Lehmann's and Ritz's bounds from two functions for a well between two plateaus

(a) A particle on the line has H = −d²/dx² + V with V = −tanh³x + 8 tanh²x + (1/4) tanh x (ħ²/2m = 1). E₀ < E₁ < … are its levels. Enclose E₀ and E₁ with 2 × 2 matrices.
(b) As in (a), with V = −tanh³x + 8 tanh²x + 2 tanh x.

Bounds, including those on roots, are rounded outwards (lower ones down, upper ones up). Percentage gaps come from the rounded numbers as printed.

(a) Put t = tanh x ∈ (−1, 1), so that t′ = 1 − t² and V = −t³ + 8t² + t/4, which tends to 35/4 on the left and 29/4 on the right.

Let E₂ mean the edge of the continuum if there is no third level. The Rosen–Morse potential V₀ = 117t²/16 has levels eₙ = 117/16 − (9/4 − n)² while 9/4 − n > 0, and a continuum from 117/16. Since
  V − V₀ + 1/16 = −t³ + 11t²/16 + t/4 + 1/16 = (1 − t)[(t + 5/32)² + 39/1024] ≥ 0
min–max gives E₂ ≥ 29/4 − 1/16 = 115/16 > 43/6.

Put K = H − 43/6, and take χ₁ = φ = (sech x)^(3/2) and χ₂ = tφ. Then Kχ₁ = (−t³ + 17t²/4 + t/4 − 17/3)φ and Kχ₂ = (−t⁴ − 3t³/4 + t²/4 − 2t/3)φ. Averaging over the normalized φ², (n + 3)⟨tⁿ⁺¹⟩ = n⟨tⁿ⁻¹⟩, so ⟨t⟩ = 0, ⟨t²⟩ = 1/4, ⟨t³⟩ = 0, ⟨t⁴⟩ = 1/8, ⟨t⁵⟩ = 0, ⟨t⁶⟩ = 5/64, ⟨t⁷⟩ = 0 and ⟨t⁸⟩ = 7/128. Then
  A₁₁ = (χ₁, Kχ₁) = ⟨−t³ + 17t²/4 + t/4 − 17/3⟩ = 17/16 − 17/3 = −221/48
  A₁₂ = (χ₁, Kχ₂) = ⟨−t⁴ − 3t³/4 + t²/4 − 2t/3⟩ = −1/8 + 1/16 = −1/16
  A₂₂ = (χ₂, Kχ₂) = ⟨−t⁵ − 3t⁴/4 + t³/4 − 2t²/3⟩ = −3/32 − 1/6 = −25/96
  B₁₁ = (Kχ₁, Kχ₁) = ⟨t⁶ − 17t⁵/2 + 281t⁴/16 + 323t³/24 − 2309t²/48 − 17t/6 + 289/9⟩ = 5/64 + 281/128 − 2309/192 + 289/9 = 25757/1152
  B₁₂ = (Kχ₁, Kχ₂) = ⟨t⁷ − 7t⁶/2 − 59t⁵/16 + 173t⁴/24 + 71t³/48 − 19t²/12 + 34t/9⟩ = −35/128 + 173/192 − 19/48 = 89/384
  B₂₂ = (Kχ₂, Kχ₂) = ⟨t⁸ + 3t⁷/2 + t⁶/16 + 23t⁵/24 + 17t⁴/16 − t³/3 + 4t²/9⟩ = 7/128 + 5/1024 + 17/128 + 1/9 = 2797/9216
and the overlaps are S = [[1, 0], [0, 1/4]]. A is negative definite, with determinant 5507/4608.

Write E = 43/6 − s. Ritz's det(A + sS) = 0 is 1152s² − 6504s + 5507 = 0, with roots of at least 4.608 and 1.037. Lehmann's det(B + sA) = 0 is 12688128s² − 76344504s + 71472017 = 0, with roots of at most 4.858 and 1.16. The latter is Ritz's method for 1/K on the vectors Kχ, and gives lower bounds on E₀ and E₁, since K has no third negative level.

So 2.308 ≤ E₀ ≤ 2.559 and 6.006 ≤ E₁ ≤ 6.130, gaps of 6.8% and 3.4% of the numerical spacing. The uncertified numerical values are 2.3702 and 6.0661.

(b) Put t = tanh x ∈ (−1, 1), so that t′ = 1 − t² and V = −t³ + 8t² + 2t, which tends to 7 on the left and 9 on the right.

The Rosen–Morse potential V₀ = 88t²/9 + 8t/9 has levels eₙ = 88/9 − (8/3 − n)² − (16/81)/(8/3 − n)² while 8/3 − n > 2/3, and a continuum from 80/9. Since
  V − V₀ + 17/9 = −t³ − 16t²/9 + 10t/9 + 17/9 = (t + 1)[(1 − t)(t + 16/9) + 1/9] ≥ 0
min–max gives E₂ ≥ 80/9 − 17/9 = 7.

Put K = H − 7, and take χ₁ = φ = e^(−x/2) (sech x)^(3/2) and χ₂ = tφ. Then Kχ₁ = (−t³ + 17t²/4 + t/2 − 23/4)φ and Kχ₂ = (−t⁴ − 3t³/4 − t²/2 − 3t/4 + 1)φ. Averaging over the normalized φ², (n + 3)⟨tⁿ⁺¹⟩ = n⟨tⁿ⁻¹⟩ − ⟨tⁿ⟩, so ⟨t⟩ = −1/3, ⟨t²⟩ = 1/3, ⟨t³⟩ = −1/5, ⟨t⁴⟩ = 1/5, ⟨t⁵⟩ = −1/7, ⟨t⁶⟩ = 1/7, ⟨t⁷⟩ = −1/9 and ⟨t⁸⟩ = 1/9. Then
  A₁₁ = (χ₁, Kχ₁) = ⟨−t³ + 17t²/4 + t/2 − 23/4⟩ = 1/5 + 17/12 − 1/6 − 23/4 = −43/10
  A₁₂ = (χ₁, Kχ₂) = ⟨−t⁴ − 3t³/4 − t²/2 − 3t/4 + 1⟩ = −1/5 + 3/20 − 1/6 + 1/4 + 1 = 31/30
  A₂₂ = (χ₂, Kχ₂) = ⟨−t⁵ − 3t⁴/4 − t³/2 − 3t²/4 + t⟩ = 1/7 − 3/20 + 1/10 − 1/4 − 1/3 = −103/210
  B₁₁ = (Kχ₁, Kχ₁) = ⟨t⁶ − 17t⁵/2 + 273t⁴/16 + 63t³/4 − 389t²/8 − 23t/4 + 529/16⟩ = 1/7 + 17/14 + 273/80 − 63/20 − 389/24 + 23/12 + 529/16 = 2141/105
  B₁₂ = (Kχ₁, Kχ₂) = ⟨t⁷ − 7t⁶/2 − 51t⁵/16 + 4t⁴ − t³/8 + 27t²/4 + 77t/16 − 23/4⟩ = −1/9 − 1/2 + 51/112 + 4/5 + 1/40 + 9/4 − 77/48 − 23/4 = −1397/315
  B₂₂ = (Kχ₂, Kχ₂) = ⟨t⁸ + 3t⁷/2 + 25t⁶/16 + 9t⁵/4 − 5t⁴/8 − 3t³/4 − 7t²/16 − 3t/2 + 1⟩ = 1/9 − 1/6 + 25/112 − 9/28 − 1/8 + 3/20 − 7/48 + 1/2 + 1 = 386/315
and the overlaps are S = [[1, −1/3], [−1/3, 1/3]]. A is negative definite, with determinant 328/315.

Write E = 7 − s. Ritz's det(A + sS) = 0 is 70s² − 389s + 328 = 0, with roots of at least 4.5206 and 1.0365. Lehmann's det(B + sA) = 0 is 206640s² − 1211487s + 1055338 = 0, with roots of at most 4.7985 and 1.0644.

So 2.2015 ≤ E₀ ≤ 2.4794 and 5.9356 ≤ E₁ ≤ 5.9635, gaps of 7.5% and 0.75% of the numerical spacing. The uncertified numerical values are 2.26169 and 5.95815.